An exotic atom with one τ⁻, one p̄ and one π⁻ around a charge 10

One τ⁻, one p̄ and one π⁻, with masses rounded to 13, 6.7 and 1, move in the continuum around a fixed point charge, with Coulomb forces alone: H = Σ (pᵢ²/(2mᵢ) − 10/rᵢ) + Σ 1/rᵢⱼ. Bound the lowest energy E.

Final and intermediate bounds are rounded outwards (lower ones down, upper ones up). Gaps come from the printed bounds.

1. No repulsion. The 1s orbitals have exponents 130, 67 and 10 and energies −650, −335 and −50, so E ≥ −650 − 335 − 50 = −1035.

2. Pair projections. By Cauchy–Schwarz, 1/rᵢⱼ is at least 1/⟨rᵢⱼ⟩ times the projector on both being in 1s. For 1s exponents a and b, ⟨r⟩ = 3/(2a) + 3/(2b) − (3a² + 7ab + 3b²)/(2(a + b)³). With lengths in units of 1/10:
τ⁻p̄: ⟨r⟩ = 3/26 + 3/13.4 − (3·13² + 7·13·6.7 + 3·6.7²)/(2·19.7³) ≤ 0.2575, and 10/0.2575 ≥ 38.834
τ⁻π⁻: ⟨r⟩ = 3/26 + 3/2 − (3·13² + 7·13 + 3·1²)/(2·14³) ≤ 1.506, and 10/1.506 ≥ 6.640
p̄π⁻: ⟨r⟩ = 3/13.4 + 3/2 − (3·6.7² + 7·6.7 + 3·1²)/(2·7.7³) ≤ 1.522, and 10/1.522 ≥ 6.570
Leaving 1s costs at least 487.5 for τ⁻, 251.25 for p̄ and 37.5 for π⁻. The projectors commute, so it's enough to list the extra energy by how many of each species stay in 1s:
(1, 1, 1): 38.834 + 6.640 + 6.570 = 52.044
(1, 1, 0): 37.5 + 38.834 = 76.334
(1, 0, 1): 251.25 + 6.640 = 257.89
(0, 1, 1): 487.5 + 6.570 = 494.07
In all other cases the excitations alone cost more than the first row. The least is at (1, 1, 1), so E ≥ −1035 + 52.044 ≥ −982.96.

3. A trial state. The orbital e^(−ar) has ⟨p²⟩ = a² and ⟨1/r⟩ = a, and repels e^(−br) by ab(a² + 3ab + b²)/(a + b)³. Use e^(−129r) for τ⁻, e^(−63r) for p̄ and e^(−8r) for π⁻.
τ⁻: 129²/26 − 10·129 ≤ −649.96
p̄: 63²/13.4 − 10·63 ≤ −333.80
π⁻: 8²/2 − 10·8 = −48
τ⁻p̄: ⟨1/r⟩ = 129·63·(129² + 3·129·63 + 63²)/192³ ≤ 51.660
τ⁻π⁻: ⟨1/r⟩ = 129·8·(129² + 3·129·8 + 8²)/137³ ≤ 7.948
p̄π⁻: ⟨1/r⟩ = 63·8·(63² + 3·63·8 + 8²)/71³ ≤ 7.809
E ≤ −649.96 − 333.80 − 48 + 51.660 + 7.948 + 7.809 ≤ −964.34.

Result: −982.96 ≤ E ≤ −964.34. The gap is 26.4% of the trial energy's rise above step 1, 70.66. The trial orbitals correspond to charges of about 9.92 for τ⁻, 9.40 for p̄ and 8.00 for π⁻.

Second case. One τ⁻, one p̄ and one π⁻, with masses rounded to 13, 6.7 and 1, move in the continuum around a fixed point charge, with Coulomb forces alone: H = Σ (pᵢ²/(2mᵢ) − 12/rᵢ) + Σ 1/rᵢⱼ.

1. No repulsion. The 1s orbitals have exponents 156, 80.4 and 12 and energies −936, −482.4 and −72, so E ≥ −936 − 482.4 − 72 = −1490.4.

2. Pair projections. With lengths in units of 1/12:
τ⁻p̄: ⟨r⟩ = 3/26 + 3/13.4 − (3·13² + 7·13·6.7 + 3·6.7²)/(2·19.7³) ≤ 0.2575, and 12/0.2575 ≥ 46.60
τ⁻π⁻: ⟨r⟩ = 3/26 + 3/2 − (3·13² + 7·13 + 3·1²)/(2·14³) ≤ 1.506, and 12/1.506 ≥ 7.96
p̄π⁻: ⟨r⟩ = 3/13.4 + 3/2 − (3·6.7² + 7·6.7 + 3·1²)/(2·7.7³) ≤ 1.522, and 12/1.522 ≥ 7.88
Leaving 1s costs at least 702 for τ⁻, 361.8 for p̄ and 54 for π⁻.
(1, 1, 1): 46.60 + 7.96 + 7.88 = 62.44
(1, 1, 0): 54 + 46.60 = 100.6
(1, 0, 1): 361.8 + 7.96 = 369.76
(0, 1, 1): 702 + 7.88 = 709.88
In all other cases the excitations alone cost more than the first row. The least is at (1, 1, 1), so E ≥ −1490.4 + 62.44 ≥ −1428.0.

3. A trial state. Use e^(−155r) for τ⁻, e^(−76r) for p̄ and e^(−10r) for π⁻.
τ⁻: 155²/26 − 12·155 ≤ −935.9
p̄: 76²/13.4 − 12·76 ≤ −480.9
π⁻: 10²/2 − 12·10 = −70
τ⁻p̄: ⟨1/r⟩ = 155·76·(155² + 3·155·76 + 76²)/231³ ≤ 62.26
τ⁻π⁻: ⟨1/r⟩ = 155·10·(155² + 3·155·10 + 10²)/165³ ≤ 9.93
p̄π⁻: ⟨1/r⟩ = 76·10·(76² + 3·76·10 + 10²)/86³ ≤ 9.75
E ≤ −935.9 − 480.9 − 70 + 62.26 + 9.93 + 9.75 ≤ −1404.8.

Result: −1428.0 ≤ E ≤ −1404.8. The gap is 27.1% of the trial energy's rise above step 1, 85.6. The trial orbitals correspond to charges of about 11.9 for τ⁻, 11.3 for p̄ and 10.0 for π⁻.

Third case. One τ⁻, one p̄ and one π⁻, with masses rounded to 13, 6.7 and 1, move in the continuum around a fixed point charge, with Coulomb forces alone: H = Σ (pᵢ²/(2mᵢ) − 30/rᵢ) + Σ 1/rᵢⱼ.

1. No repulsion. The 1s orbitals have exponents 390, 201 and 30 and energies −5850, −3015 and −450, so E ≥ −5850 − 3015 − 450 = −9315.

2. Pair projections. With lengths in units of 1/30:
τ⁻p̄: ⟨r⟩ = 3/26 + 3/13.4 − (3·13² + 7·13·6.7 + 3·6.7²)/(2·19.7³) ≤ 0.2575, and 30/0.2575 ≥ 116.50
τ⁻π⁻: ⟨r⟩ = 3/26 + 3/2 − (3·13² + 7·13 + 3·1²)/(2·14³) ≤ 1.506, and 30/1.506 ≥ 19.92
p̄π⁻: ⟨r⟩ = 3/13.4 + 3/2 − (3·6.7² + 7·6.7 + 3·1²)/(2·7.7³) ≤ 1.522, and 30/1.522 ≥ 19.71
Leaving 1s costs at least 4387.5 for τ⁻, 2261.2 for p̄ and 337.5 for π⁻.
(1, 1, 1): 116.50 + 19.92 + 19.71 = 156.13
(1, 1, 0): 337.5 + 116.50 = 454
(1, 0, 1): 2261.2 + 19.92 = 2281.12
(0, 1, 1): 4387.5 + 19.71 = 4407.21
In all other cases the excitations alone cost more than the first row. The least is at (1, 1, 1), so E ≥ −9315 + 156.13 ≥ −9158.9.

3. A trial state. Use e^(−390r) for τ⁻, e^(−197r) for p̄ and e^(−28r) for π⁻.
τ⁻: 390²/26 − 30·390 = −5850
p̄: 197²/13.4 − 30·197 ≤ −3013.8
π⁻: 28²/2 − 30·28 = −448
τ⁻p̄: ⟨1/r⟩ = 390·197·(390² + 3·390·197 + 197²)/587³ ≤ 160.08
τ⁻π⁻: ⟨1/r⟩ = 390·28·(390² + 3·390·28 + 28²)/418³ ≤ 27.76
p̄π⁻: ⟨1/r⟩ = 197·28·(197² + 3·197·28 + 28²)/225³ ≤ 27.19
E ≤ −5850 − 3013.8 − 448 + 160.08 + 27.76 + 27.19 ≤ −9096.7.

Result: −9158.9 ≤ E ≤ −9096.7. The gap is 28.5% of the trial energy's rise above step 1, 218.3. The trial orbitals correspond to charges of about 30.0 for τ⁻, 29.4 for p̄ and 28.0 for π⁻. Each particle outside 1s adds at least 297 in step 2, where (1, 1, 0) is the cheapest of all cases, so their mean number in the ground state is at most 62.2/297 ≤ 0.21.